13 neutrons in the 0k17/2 shell with a repulsion in J = 14 pairs alone: bounds on the lowest I = 21/2 level

13 neutrons occupy one j = 17/2 orbit, a finite basis of 18 states. In MeV,
H = n₁₄,
where n_J counts the pairs of angular momentum J = 0, 2, …, 16. The lowest level thus has as few J = 14 pairs as its quantum numbers permit. Bound E, the lowest of the 19 levels with total spin I = 21/2.

Bounds are rounded outwards (lower ones down, upper ones up). Gaps and percentages come from the printed numbers.

⟨H⟩ depends only on the mean n_J ≥ 0, so minimizing it under any conditions that every state obeys bounds E from below. There are 13·12/2 = 78 pairs, so E ≥ 78·0 = 0. Written as a sum over pairs, I² fixes X = 6 n₂ + 20 n₄ + 42 n₆ + 72 n₈ + 110 n₁₀ + 156 n₁₂ + 210 n₁₄ + 272 n₁₆ at I(I + 1) + 13·11·j(j + 1) = 483/4 + 46189/4 = 11668. These sum rules still give 0.000, at n₁₀ = 250/23 and n₁₂ ≈ 67.13.

The square of the rank-k multipole operator (k = 2, …, 17) can't be negative. Recoupled into pairs, it is G_k = 13 + 2 Σ R_k(J) n_J ≥ 0, with R_k(J) = −18{17/2 17/2 J; 17/2 17/2 k} (a 6j symbol). The five holes form pairs too. In a channel of w = 2J + 1 states, reordering the operators counts h_J = n_J + w(1 − 2·13/18) ≥ 0 of them, so n₀ ≥ 4/9, n₂ ≥ 20/9, n₄ ≥ 4, n₆ ≥ 52/9, n₈ ≥ 68/9, n₁₀ ≥ 28/3, n₁₂ ≥ 100/9, n₁₄ ≥ 116/9 and n₁₆ ≥ 44/3. With v particles unpaired (the seniority), the quasi-spin Casimir gives n₀ = (13 − v)(7 − v)/36. The levels divide into 3 with v = 3 and 16 with v = 5, so n₀ ≤ 10/9.

Of these 26 inequalities the minimum violates 13. Each step imposes the violated one that raises the bound most. Only the closest runners-up are named, and bounds come from the unrounded minima.
1. Imposing n₁₄ ≥ 116/9 gives E ≥ 12.888, at n₁₀ = 26, n₁₂ = 352/9 and n₁₄ = 116/9. In its place, n₀ ≥ 4/9 would give no gain, n₂ ≥ 20/9 would give no gain and n₄ ≥ 4 would give no gain.
2. Imposing n₀ ≥ 4/9 gains nothing, but moves the minimum to n₀ = 4/9, n₁₀ ≈ 24.49, n₁₂ = 924/23 and n₁₄ = 116/9.
3. Imposing n₂ ≥ 20/9 gains nothing, but moves the minimum to n₀ = 4/9, n₂ = 20/9, n₁₀ ≈ 17.25, n₁₂ ≈ 45.20 and n₁₄ = 116/9.
4. Imposing n₄ ≥ 4 gains nothing, but moves the minimum to n₀ = 4/9, n₂ = 20/9, n₄ = 4, n₁₀ = 374/69, n₁₂ ≈ 53.02 and n₁₄ = 116/9.
5. Imposing n₆ ≥ 52/9 gains nothing, but moves the minimum to n₀ = 4/9, n₂ = 20/9, n₄ = 4, n₆ = 52/9, n₁₂ ≈ 49.14, n₁₄ = 116/9 and n₁₆ = 307/87.
6. Imposing n₈ ≥ 68/9 gains nothing, but moves the minimum to n₀ = 4/9, n₂ = 20/9, n₄ = 4, n₆ = 52/9, n₈ = 68/9, n₁₂ = 325/9, n₁₄ = 116/9 and n₁₆ = 9.
7. Imposing n₁₀ ≥ 28/3 gains nothing, but moves the minimum to n₀ = 4/9, n₂ = 20/9, n₄ = 4, n₆ = 52/9, n₈ = 68/9, n₁₀ = 28/3, n₁₂ ≈ 23.08, n₁₄ = 116/9 and n₁₆ ≈ 12.70.
8. Imposing n₁₆ ≥ 44/3 gains nothing, but moves the minimum to n₀ ≈ 1.906, n₂ = 20/9, n₄ = 4, n₆ = 52/9, n₈ = 68/9, n₁₀ = 28/3, n₁₂ ≈ 19.650, n₁₄ = 116/9 and n₁₆ = 44/3.
9. G₂ = 13 + (6460 n₀ + 5749 n₂ + 4195 n₄ + 2050 n₆ − 290 n₈ − 2285 n₁₀ − 3251 n₁₂ − 2360 n₁₄ + 1360 n₁₆)/3230 is −0.671 there. Imposing G₂ ≥ 0 gains nothing, but moves the minimum to n₀ ≈ 2.04, n₂ = 20/9, n₄ = 4, n₆ = 52/9, n₈ = 68/9, n₁₀ = 28/3, n₁₂ ≈ 19.33, n₁₄ = 116/9 and n₁₆ ≈ 14.85.
10. G₁₁ ≈ 13 − 2 n₀ + 0.9118 n₂ − 0.565 n₄ + 0.3878 n₆ − 0.3473 n₈ + 0.4639 n₁₀ − 0.6766 n₁₂ − 0.2446 n₁₄ − 0.0104 n₁₆ is −3.8 there. Imposing G₁₁ ≥ 0 gains nothing, but moves the minimum to n₀ ≈ 1.596, n₂ = 20/9, n₄ = 4, n₆ = 52/9, n₈ = 68/9, n₁₀ ≈ 11.873, n₁₂ ≈ 16.829, n₁₄ = 116/9 and n₁₆ ≈ 15.257.
11. G₁₃ ≈ 13 − 2 n₀ + 0.9582 n₂ − 0.6115 n₄ + 0.2747 n₆ + 0.2067 n₈ − 0.6965 n₁₀ − 0.2793 n₁₂ − 0.0258 n₁₄ − 0.0005 n₁₆ is −0.670 there. Imposing G₁₃ ≥ 0 gains nothing, but moves the minimum to n₀ ≈ 1.46, n₂ ≈ 2.45, n₄ = 4, n₆ = 52/9, n₈ = 68/9, n₁₀ ≈ 11.44, n₁₂ ≈ 17.23, n₁₄ = 116/9 and n₁₆ ≈ 15.19.
12. Imposing n₀ ≤ 10/9 gains nothing, but moves the minimum to n₀ = 10/9, n₂ ≈ 3.03, n₄ = 4, n₆ = 52/9, n₈ = 68/9, n₁₀ ≈ 10.32, n₁₂ ≈ 18.29, n₁₄ = 116/9 and n₁₆ ≈ 15.03.
Now all 26 hold, and n₀ ≥ 4/9, n₂ ≥ 20/9, n₁₀ ≥ 28/3, n₁₆ ≥ 44/3 and G₁₃ are no longer tight. The linear program's multipliers give a certificate, in which no term after the first is negative in this sector. Using Σ n_J = 78,
H = 116/9 + h₁₄ ≥ 116/9.
Leaving out one group at a time, the linear program falls to 8.426 without the hole pairs, and can spare seniority, the even-rank G_k or the odd-rank G_k.

Trial states in this sector bound E from above. One of greatest G₂, with n_J ≈ 0.67, 3.09, 5.41, 7.30, 8.50, 10.11, 11.35, 13.64, 17.93, gives E ≤ 13.641. The best I = 21/2 vector in 202 determinants (40 ms), with n_J ≈ 0.47, 2.35, 4.53, 6.64, 9.71, 10.96, 13.73, 13.14, 16.47, gives E ≤ 13.142. The best vector's excess of 0.254 MeV over 12.888 comes from the certificate's terms (multiplier times value in the unrounded state), led by 1·0.252 for h₁₄ (99%). The other 1% is rounding.

For O of the form a†a†a† (T1) or a†a†a (T2), the three-body terms of O†O + OO† ≥ 0 cancel, which leaves 46 matrix conditions on the n_J, of size ≤ 9. Another minimum of the linear program violates 13, above all T2 at rank 11/2. With all 46, a minimum (uncertified) has n_J ≈ 0.48, 2.45, 4.56, 6.91, 9.38, 11.13, 13.34, 12.89, 16.85.
conditions | E ≥ | gap | time
sum rules | 0.000 | 800% | <1 ms
linear program | 12.888 | 15% | 3 ms
+ T1 | 12.888 | 15% | 20 ms
+ T2 | 12.888 | 15% | 50 ms
Gaps to the upper bound are shares of the 1.642 MeV of binding below 14.784, the mean energy of all states. So 12.888 ≤ E ≤ 13.142 MeV.

Nearby spins have these numbers of levels, two lower bounds and upper bound.
I | levels | linear program | + T1, T2 | E ≤
13/2 | 16 | 12.888 | 12.888 | 12.946
15/2 | 17 | 12.888 | 12.888 | 12.999
17/2 | 19 | 12.888 | 12.888 | 12.989
19/2 | 18 | 12.888 | 12.888 | 13.009
21/2 | 19 | 12.888 | 12.888 | 13.142
23/2 | 18 | 12.888 | 12.888 | 13.158
25/2 | 19 | 12.888 | 12.888 | 13.205
27/2 | 17 | 12.888 | 12.888 | 13.428
A further trial vector, of unrestricted spin, puts the ground state at or below 12.892. Run on all 32 possible spins, listed or not, the linear program leaves I ≤ 55/2 for it, the least bound among the rest being 12.895 at I = 57/2. Adding T1 and T2 leaves I ≤ 39/2, the least bound among the rest being 13.002 at I = 41/2.